Local energies of the spin-½ XX branched chain

Each cell n ∈ ℤ has spins aₙ, bₙ and cₙ of length ½ (ħ = 1), and

H = Σₙ [aˣₙcˣₙ + aʸₙcʸₙ + cˣₙaˣₙ₊₁ + cʸₙaʸₙ₊₁ + 0.5 (aˣₙbˣₙ + aʸₙbʸₙ)].

Bound the ground-state energy per cell, e, by Barta's inequality with Jastrow functions.

Bounds are rounded outwards (lower ones down, upper ones and ⟨H⟩ up), but a fraction's decimal after ≈ is rounded to the nearest. Gaps come from the printed bounds.

Turning every aₙ by π about z leaves no positive off-diagonal element. The ground state is then nonnegative, so for any ψ > 0, e is an average of the local energy Hψ/ψ per cell over configurations, and at least its minimum. A pattern lists the sites in the order a₁, b₁, c₁, a₂, … and repeats.

For ψ = 1 the local energy is 0 on ↑↑↑, −1 on ↑↑↓, −0.25 on ↑↓↑, −1.25 on ↑↓↓ and −1.125 on ↑↑↓↑↓↓, and a search of all patterns finds nothing lower than −1.25.

For ψ = Πₙ u^(2 aᶻₙbᶻₙ) v^(2 bᶻₙcᶻₙ) w^(2 cᶻₙaᶻₙ₊₁), lowering aᶻₙ and raising cᶻₙ multiplies ψ by u^(−2bᶻₙ) v^(2bᶻₙ) w^(−2cᶻₙ₋₁ + 2aᶻₙ₊₁); lowering cᶻₙ and raising aᶻₙ₊₁, by u^(2bᶻₙ₊₁) v^(−2bᶻₙ); lowering aᶻₙ and raising bᶻₙ, by v^(2cᶻₙ) w^(−2cᶻₙ₋₁) (with the values before the move).

pattern | local energy | at u = 10/9, v = 5/4, w = 4/5
↑↑↑ | 0 | 0.0000
↑↑↓ | −0.5(u⁻¹v + u⁻¹vw²) | −0.9225
↑↓↑ | −0.25vw⁻¹ | −0.3906
↑↓↓ | −0.25v⁻¹w − 0.5(uv⁻¹ + uv⁻¹w²) | −0.8889
↑↑↓↑↓↓ | −0.25(u⁻¹v⁻¹ + u⁻¹vw² + uv⁻¹w² + uv) − 0.125v⁻¹w | −0.9294
↑↓↑↓↑↓ | −0.25vw − 0.5uv | −0.9444
↑↓↓↓↑↑ | −0.25v⁻¹w⁻¹ − 0.5uv⁻¹w⁻² | −0.9444

Each piece of the local energy depends on at most five consecutive spins, so a configuration is a path through overlapping words, and the lowest is a cycle. The table shows a few, including the lowest from a search of them all, the pattern ↑↓↑↓↑↓, so e ≥ −17/18 ≈ −0.9444.

For ψ = Πₙ u^(2 aᶻₙbᶻₙ) v^(2 (aᶻₙcᶻₙ + cᶻₙaᶻₙ₊₁)) w^(2 (bᶻₙcᶻₙ + cᶻₙbᶻₙ₊₁)), lowering aᶻₙ and raising cᶻₙ multiplies ψ by u^(−2bᶻₙ) v^(−2cᶻₙ₋₁ + 2aᶻₙ₊₁) w^(2bᶻₙ + 2bᶻₙ₊₁); lowering cᶻₙ and raising aᶻₙ₊₁, by u^(2bᶻₙ₊₁) v^(−2aᶻₙ + 2cᶻₙ₊₁) w^(−2bᶻₙ − 2bᶻₙ₊₁); lowering aᶻₙ and raising bᶻₙ, by v^(−2cᶻₙ₋₁ − 2cᶻₙ) w^(2cᶻₙ₋₁ + 2cᶻₙ).

pattern | local energy | at u = 5/6, v = 11/13, w = 24/25
↑↑↑ | 0 | 0.0000
↑↑↓ | −u⁻¹v²w² | −0.7918
↑↓↑ | −0.25v⁻²w² | −0.3218
↑↓↓ | −0.25v²w⁻² − uv²w⁻² | −0.84162
↑↑↑↓↓↓ | −0.5u⁻¹v⁻² | −0.8380
↑↓↑↓↑↓ | −0.25 − 0.5uv⁻² | −0.8320

With words of six spins, the search finds no cycle below the pattern ↑↓↓, so e ≥ −0.8417.

A matrix-product state of bond dimension 32 gives e ≤ −0.752. Each row below optimizes one factor for every product of z components of its type and of even degree. Distances count places in the order above. The factors printed above were simplified, so a row of the same type can do better. A gap is the distance to −0.752 as a fraction of |e| ≈ 0.752.

products | factors | e ≥ | gap | some lowest patterns | ⟨H⟩ in ψ | time
pairs, distance ≤ 1 | 3 | −0.932 | 24% | ↑↑↓, ↓↓↑, ↑↑↓↑↓↓ | −0.640 | 0.01 s
pairs, distance ≤ 2 | 6 | −0.837 | 11% | ↓↑↑, ↑↑↑↓↓↓, ↑↑↓↓↓↑ | −0.702 | 0.02 s
pairs, distance ≤ 3 | 9 | −0.809 | 7.6% | ↓↑↑, ↓↓↑, ↑↑↓↓↑↑ | −0.721 | 0.04 s
pairs, distance ≤ 4 | 12 | −0.796 | 5.9% | ↑↑↑↓↓↓, ↑↓↑↓↑↓, ↓↑↑↓↓↑ | −0.729 | 0.1 s
pairs, distance ≤ 5 | 15 | −0.787 | 4.7% | ↑↓↑↓↑↓↓↓↑ | −0.736 | 0.5 s
degree ≤ 4, distance ≤ 3 | 12 | −0.809 | 7.6% | ↑↑↓, ↓↑↑, ↑↑↑↓↓↓ | −0.705 | 0.09 s
degree ≤ 4, distance ≤ 4 | 24 | −0.793 | 5.5% | ↑↑↑↓↓↓, ↑↑↓↑↓↓, ↑↓↑↓↑↓ | −0.730 | 0.6 s

So local energies and that state give −0.787 ≤ e ≤ −0.752. The lower bound comes from the optimized factors of the row “pairs, distance ≤ 5”, by a separate certificate that is not printed. For comparison, locally translation-invariant density matrices on nine spins give e ≥ −0.765 (1 s), a gap of 0.013, which is 2.7 times narrower than the 0.035 of local energies. Altogether, with those density matrices, −0.765 ≤ e ≤ −0.752.